Replacing the long-range repulsion in bicyclo[3.1.0]hexatriene by a short-range lower bound

The molecule is C₆H₄, with the SMILES C1=CC2=CC2=C1. Its six carbons, numbered in that order, have one π orbital each, and the seven bonds are 1–2–3–4–5–6, 1–6 and 3–5. The Hamiltonian is H = −t Σ hᵢⱼ + U Σ nᵢ↑nᵢ↓ + Σ Vᵢⱼ(nᵢ − 1)(nⱼ − 1), where hᵢⱼ = Σσ (c†ᵢσ cⱼσ + h.c.) hops along a bond. Here t = 2.4 eV and U = 11.26 eV. The geometry is idealized as flat, with bonds of 1.4 Å and regular rings. The last sum has each pair of atoms once. At r Å apart, Vᵢⱼ is Ohno's form U/√(1 + (Ur/14.4)²) rounded to 0.01 eV, which at the shortest distances gives 7.59 eV at 1.40 Å, 5.54 eV at 2.265 Å and 4.70 eV at 2.785 Å.

E₀ is the lowest energy of this finite Pariser–Parr–Pople model with six π electrons. How much of the repulsion can a short-range model keep, while staying below it as an operator?

Bounds are rounded outwards (lower ones down, upper ones up), and the uniform repulsion W is rounded down. Errors come from the printed numbers.

Up to one-body terms the repulsion is ½Σᵢⱼ Vᵢⱼnᵢnⱼ, with Vᵢᵢ = U. Its rows for inequivalent atoms are:
atom 1: 11.26, 7.59, 5.54, 4.00, 5.54, 7.59
atom 2: 7.59, 11.26, 7.59, 4.70, 5.54, 5.54
atom 3: 5.54, 7.59, 11.26, 7.59, 7.59, 5.54
atom 4: 4.00, 4.70, 7.59, 11.26, 7.59, 4.70

Put xᵢ = nᵢ − ρᵢ, with ρ = (0.95, 1.14, 0.96, 0.85, 0.96, 1.14) rounded from the symmetry-averaged density of H's numerical ground state, so that Σxᵢ = 0; all eigenvalues below are on such neutral vectors. If V − W is positive semidefinite on them, dropping ½x·(V − W)x can only lower the energy. This is Onsager's argument, and it leaves the repulsion W and a one-body potential. The simpler model's ground state, tried in the full H, also gives an upper bound. A uniform on-site W can be as large as V's least eigenvalue, 2.196 eV, whose charge pattern is (0.52, −0.46, 0.34, −0.28, 0.34, −0.46). With W = 2.19 eV, the dropped term's mean in H's numerical ground state is spread over V's eigenvectors as follows.

eigenvalue v | ⟨x²⟩ along it | ½(v − 2.19)⟨x²⟩
2.196 | 0.8370 | 0.003
2.403 | 0.5733 | 0.061
3.597 | 0.5337 | 0.375
6.987 | 0.2634 | 0.632
9.706 | 0.2171 | 0.816

A small semidefinite program then chooses, for each of two ranges, a W that is positive semidefinite on neutral vectors and makes that mean nearly least, and V − W ⪰ 0 is checked exactly after rounding. The table has one entry of each symmetry class where some W isn't 0.

atom or pair | V | W on-site | W up to one bond
1 | 11.26 | 2.19 | 5.07
2 | 11.26 | 1.78 | 5.71
3 | 11.26 | 2.59 | 5.71
4 | 11.26 | 2.55 | 6.71
1–2 | 7.59 | 0 | 2.07
2–3 | 7.59 | 0 | 2.05
3–4 | 7.59 | 0 | 2.91
3–5 | 7.59 | 0 | 2.05

Each interacting model's energy is certified by Cholesky factorization in every spin sector, in about 0.02 s. The best determinant found gives −13.901 eV, which is 0.694 eV above the last row's upper bound. Errors are measured from that bound, as shares of this correlation energy.

W | largest eigenvalue of V − W | dropped term's mean in H's state | Σ⟨nᵢ↑nᵢ↓⟩ in the simpler model | E₀ ≥ | E₀ ≤ | lower bound's error
none (Hartree) | 9.71 | 4.541 | 1.51 | −19.790 | −13.835 | 749%
uniform on-site | 7.52 | 1.887 | 1.34 | −16.723 | −14.290 | 307%
on-site | 7.40 | 1.813 | 1.34 | −16.649 | −14.290 | 296%
up to one bond | 1.37 | 0.313 | 1.28 | −14.922 | −14.581 | 47%
all of V | 0.00 | 0.000 | 1.25 | −14.596 | −14.595 | –

Cutting V off in the fluctuations x, while keeping the one-body potential, isn't safe. Taking U alone or U and the bonds' Vᵢⱼ as W leaves least eigenvalues of −9.06 and −10.95 eV in V − W, and gives energies of about −8.037 and −15.745 eV, the first of which is above E₀.